A ±J spin glass on the honeycomb lattice, repeating every 18 sites

The infinite honeycomb lattice consists of the integer points (x, y) with x − y not divisible by 3, with metric R² = x² + xy + y². Spins σ = ±1 have H = −Σ J σσ′, with bonds on the pairs at R² = 1. The couplings have periods (3,3) and (−3,6). A cell's sites are a (1,0), b (0,1), c (2,1), d (0,2), e (1,2), f (3,2), g (−1,3), h (1,3), i (2,3), j (−1,4), k (0,4), l (2,4), m (−2,5), n (0,5), o (1,5), p (−1,6), q (1,6), r (0,7). Two letters name a bond, which may cross into the next cell. Unless listed, J = 1.

Sample 1: J = −1 on ab, dg, eh, fr, gq, hi, jm, kn, no, np.
Sample 2: J = −1 on ab, am, bd, bl, eh, fi, fm, fr, gj, hk, kn, oq.
Sample 3: J = −1 on ap, dg, fi, jk, jm, np.
Sample 4: J = −1 on ab, hi, hk, il, np.

Bound each sample's ground-state energy per cell, E₀, over all configurations of the infinite lattice.

Per cell, E = −S + 2W, where S is the sum of the strengths |J|, and W is that sum over the broken (positive) terms. A loop with a negative product of J is frustrated: it must break a bond. If such loops are weighted so that those through each term add to at most its strength, their total weight is at most W. Those tried here repeat no letter, and loops must close in the infinite lattice.

Sample 1 has S = 27. Its shortest candidates have 6 terms (abdecp, ablifm, amjknp, cehifr, fmjgqr, hilonk), and the best weights give W ≥ 3.
The certificate puts weight 1 on abdecp, fmjgqr, hilonk. So E₀ ≥ −27 + 2·3 = −21.
Setting σ = +1 only on g, h, j, k, n breaks ab, fr, kn, so W = 3 and E₀ = −21. A ground state can break terms with spare strength only at zero density, and here these are am, bl, cr, dg, eh, fi, jk, np, oq.

Sample 2 has S = 27. Its shortest candidates have 6 terms (ablifm, bdgqol, cehifr, cpnoqr, dehkjg, fmjgqr), and the best weights give W ≥ 3.
The certificate puts weight 1 on ablifm, cpnoqr, dehkjg. So E₀ ≥ −27 + 2·3 = −21.
Setting σ = −1 only on b, f, j, k, m breaks eh, fm, oq, so W = 3 and E₀ = −21. Strength is spare on ap, bd, ce, fr, gq, hi, jm, kn, lo.

Sample 3 has S = 27. Its shortest candidates have 6 terms (abdecp, ablifm, bdgqol, cehifr, cpnoqr, fmjgqr), and the best weights give W ≥ 3.
The certificate puts weight 1/2 on abdecp, ablifm, bdgqol, cpnoqr, cehifr, fmjgqr. So E₀ ≥ −27 + 2·3 = −21.
Setting σ = +1 only on g, j, p breaks cp, fi, gq, so W = 3 and E₀ = −21. Strength is spare on am, ap, de, dg, eh, gj, hi, hk, il, jk, jm, kn, lo, no, np.

Sample 4 has S = 27. Its shortest candidates have 6 terms (abdecp, amjknp, cehifr, cpnoqr, dehkjg, hilonk), and the best weights give W ≥ 3.
The certificate puts weight 1/2 on amjknp, abdecp, cpnoqr, cehifr, dehkjg, hilonk. So E₀ ≥ −27 + 2·3 = −21.
Setting σ = +1 only on a, f, i, p, and reversing all spins with each step of (−3,6), breaks ap, cr, hk, so W = 3 and E₀ = −21. Strength is spare on ab, am, bd, bl, dg, fi, fm, fr, gj, gq, il, jm, lo, oq, qr.

All this took 0.3 s.